31 spin-polarized electrons in a three-dimensional parabolic dot

N = 31 spin-polarized electrons have H = Σ½(pᵢ² + rᵢ²) + ΣV(rᵢⱼ) on ℝ³, in oscillator units, with V = 0.25/r for each of 465 pair distances r. This is Hooke's atom with ω = 16 in atomic units. E is the ground-state energy.

Bounds are rounded outwards (lower ones down, upper ones up), and the constants in the tangent and Onsager bounds in the safe direction. Gaps come from the printed numbers.

Filling shells gives 1 × 1.5 + 3 × 2.5 + 6 × 3.5 + 10 × 4.5 + 11 × 5.5 = 135.5 for V = 0, of which 134 is internal. Keeping fractions x of the internal kinetic energy and y of the trap leaves 134√(xy).

Tangent: convexity in r² gives 1/r ≥ 3/(2 × 3.2) − r²/(2 × 3.2³). Over 465 pairs that uses 31 × 0.25/3.2³ ≤ 0.23652 of the trap, so E ≥ 1.5 + 134√0.76348 + 174.375/3.2, at least 173.07.

Pairs: give them 0.02 of the kinetic energy and 0.25 of the trap, as 0.04p²/31 + 0.25r²/62 + 0.25/r each. Its levels are certified to be at least 0.1236 in odd states. So E ≥ 1.5 + 134√(0.98 × 0.75) + 465 × 0.1236 ≥ 173.85. Giving them everything, as Hall and Post do, yields 131.79.

Onsager: centre a countercharge 31 on the centre of mass, ρ = 0, filling a ball of radius 3.05. Its potential is at least 46.5(1 − ρ²/27.9075)/3.05, and its self-energy is 576.6/3.05. Spreading each electron in a ball of radius 3.05/∛31 costs at most 0.9∛31/3.05. As field energy is positive, ΣV + 0.27316 × ½Σρᵢ² ≥ 0.25 × (283.573 − 28.736) up to rounding, so E ≥ 1.5 + 134√0.72684 + 63.709, at least 179.45.

From above, average the C(15, 11) determinants of least quanta at internal frequency Ω. By relative quanta q, with 1/r in units of √(Ω/2π):
q | pairs | ⟨1/r⟩ | product
1 | 2535/16 | 4/3 | 211.250
3 | 1445/8 | 1 | 180.625
5 | 1619/16 | 5/6 | 84.323
7 | 99/4 | 35/48 | 18.047
The sum is 494.245, so the energy is 1.5 + 67(Ω + 1/Ω) + 49.294√Ω, and Ω = 0.85 gives E ≤ 182.73.

Relative to the shift 182.73 − 135.5, the gaps are 20% for the tangent, 19% for pairs and 6.9% for Onsager, so 179.45 ≤ E ≤ 182.73.

For other N:
N | free | tangent point | tangent bound | radius | Onsager | Ω | upper
15 | 52.5 | 2.85 | 62.00 | 2.75 | 63.05 | 0.89 | 64.29
30 | 130 | 3.2 | 165.31 | 3.05 | 171.23 | 0.85 | 174.37
32 | 141 | 3.2 | 180.90 | 3.1 | 187.75 | 0.84 | 191.16
62 | 339 | 3.65 | 474.34 | 3.5 | 502.51 | 0.79 | 510.69